Casimir inequalities for a spin-1 Heisenberg strip with three sites, one triangle and one square per cell

Each cell n ∈ ℤ has spins aₙ, bₙ and cₙ of length 1 (ħ = 1), and

H = Σₙ [4 (aₙ·bₙ + aₙ·cₙ + bₙ·bₙ₊₁) + aₙ·bₙ₊₁ + bₙ·cₙ₊₁ + cₙ·aₙ₊₂].

Bound the ground-state energy per cell, e, in exact rationals by adding angular momenta.

Bounds and percentage ranges are rounded outwards (lower ends down, upper ends up). The gap and percentages come from the printed bounds.

Averaged over n, let x = ⟨aₙ·bₙ⟩, y = ⟨aₙ·cₙ⟩, z = ⟨aₙ·bₙ₊₁⟩, u = ⟨bₙ·bₙ₊₁⟩, v = ⟨bₙ·cₙ₊₁⟩ and w = ⟨cₙ·aₙ₊₂⟩, so that e = 4x + 4y + z + 4u + v + w. A block here is two groups of spins, with one coupling inside each and one between them. The pairs in a group of total length A add up to [A(A + 1) − Σs(s + 1)]/2, and groups of lengths A ≥ B have a scalar product in [−B(A + 1), AB]. A block's lowest level is a linear inequality on the means, and a linear program combines these.

Single bonds give x ≥ −2, y ≥ −2, z ≥ −2, u ≥ −2, v ≥ −2 and w ≥ −2, so e ≥ −8 − 8 − 2 − 8 − 2 − 2 = −30.

Blocks of three spins:
- a₁·(b₁ + c₁) ≥ −1×(2 + 1), so x + y ≥ −3 (the last optimum had −4).
- With a₁ + b₂ of length 0, 1 or 2, 2 b₁·(a₁ + b₂) + a₁·b₂ is at least 0 − 2 = −2, −4 − 1 = −5 or −6 + 1 = −5, so 2x + z + 2u ≥ −5 (was −10).
- c₂·(b₁ + a₂) ≥ −1×(2 + 1), so y + v ≥ −3 (was −4).
- c₁·(a₁ + a₃) ≥ −1×(2 + 1), so y + w ≥ −3 (was −4).
- b₂·(b₁ + b₃) ≥ −1×(2 + 1), so u ≥ −3/2 (was −2).
Then e = 2(x + y) + (2x + z + 2u) + (y + v) + (y + w) + 2u ≥ −6 − 5 − 3 − 3 − 3 = −20. An optimal point is x = −3/2, y = −3/2, z = 1, u = −3/2, v = −3/2, w = −3/2. Such blocks of four, five or six gain nothing in x, y, z, u, v and w alone.

Bring in the uncoupled p = ⟨bₙ·aₙ₊₁⟩ and q = ⟨bₙ·bₙ₊₂⟩, which must cancel in the end:
- With b₁ + a₂ + b₃ of length 0, 1, 2 or 3, 3 b₂·(b₁ + a₂ + b₃) + b₁·a₂ + b₁·b₃ + a₂·b₃ is at least 0 − 3 = −3, −6 − 2 = −8, −9 + 0 = −9 or −12 + 3 = −9, so 3x + z + 6u + p + q ≥ −9.
- With a₂ + b₃ of length 0, 1 or 2, −2 b₁·(a₂ + b₃) + a₂·b₃ is at least 0 − 2 = −2, −2 − 1 = −3 or −4 + 1 = −3, so z − 2p − 2q ≥ −3.
Then e = 2(x + y) + (2/3)(3x + z + 6u + p + q) + (y + v) + (y + w) + (1/3)(z − 2p − 2q) ≥ −6 − 6 − 3 − 3 − 1 = −19. An optimal point is x = −1, y = −2, z = −1, u = −1, v = −1, w = −1, p = 1, q = 0.

All two-group blocks of up to six among nine consecutive spins (ordered a₁, b₁, c₁, a₂, …), with 24 unknowns, stay at −19. The uncoupled p and q were picked with hindsight, by trying subsets of the means in this program's certificate.

From above, take products of blocks in which two groups at full length are coupled to their least total spin. The projection theorem gives the moments, and a bond between blocks has their product. Periods of 1, 2 and 3 cells were searched.
- Single spins, repeated every two cells: point a₁, b₂, c₂ up and b₁, c₁, a₂ down. Then x = −1, y = −1, z = 1, u = −1, v = −1 and w = −1, so e ≤ −13.
- Pairs: nothing lower was found.
- Up to four spins, repeated every two cells: couple b₁ + c₁ (spin 2) with a₁ to total spin 1, pointing up, so that, for example, ⟨a₁·b₁⟩ = −3/2, ⟨bᶻ₁⟩ = 3/4 and ⟨aᶻ₁⟩ = −1/2; likewise b₂ + c₂ with a₂, pointing down. Then x = −3/2, y = −3/2, z = 3/8, u = −9/16, v = −9/16 and w = −3/8, so e ≤ −237/16 = −14.8125.

Numerically, weighted clusters of 8 spins certify e ≥ −17.510 (0.2 s for the best cluster tried), and a matrix-product state of bond dimension 32 certifies e ≤ −16.896 (3 s). The gap between the rational bounds −19 and −237/16 is 4.19, about 25% of |e| ≈ 16.896. By the numerical bounds, the rational lower bound's own error is 35 to 51% of that gap.

The matrix-product state has x = −1.207, y = −1.612, z = 0.705, u = −1.172, v = −0.920, w = −0.718, p = 0.797 and q = 0.736 (uncertified). Its excess over −19, which includes its own error, is the sum of each inequality's slack times its multiplier:

inequality | slack | multiplier | product
x + y ≥ −3 | 0.181 | 2 | 0.362
3x + z + 6u + p + q ≥ −9 | 0.585 | 2/3 | 0.390
y + v ≥ −3 | 0.468 | 1 | 0.468
y + w ≥ −3 | 0.670 | 1 | 0.670
z − 2p − 2q ≥ −3 | 0.639 | 1/3 | 0.213

These products, from the rounded means, add up to 2.103.

With coupling J on the z, v and w bonds, e = 4x + 4y + Jz + 4u + Jv + Jw. Keep to coupled pairs. Other blocks then matter too:
- With a₁ + b₂ of length 0, 1 or 2, b₁·(a₁ + b₂) + 2 a₁·b₂ is at least 0 − 4 = −4, −2 − 2 = −4 or −3 + 2 = −1, so x + 2z + u ≥ −4.
- c₂·(b₁ + a₂ + a₄) ≥ −1×(3 + 1), so y + v + w ≥ −4.
- c₂·(b₁ + a₄) ≥ −1×(2 + 1), so v + w ≥ −3.
- b₂·(a₁ + c₃) ≥ −1×(2 + 1), so z + v ≥ −3.
- a₃·(c₁ + b₄) ≥ −1×(2 + 1), so z + w ≥ −3.

J | optimal x, y, z, u, v, w | e ≥
0 to 2 | −1, −2, 0, −3/2, −1, −1 | −18 − 2J
2 to 4 | −1, −2, −1, −1, −1, −1 | −16 − 3J
4 to 8 | −1, −1, −1, −1, −1, −2 | −12 − 4J
8 to 16 | 0, −1, −3/2, −1, −3/2, −3/2 | −8 − (9/2)J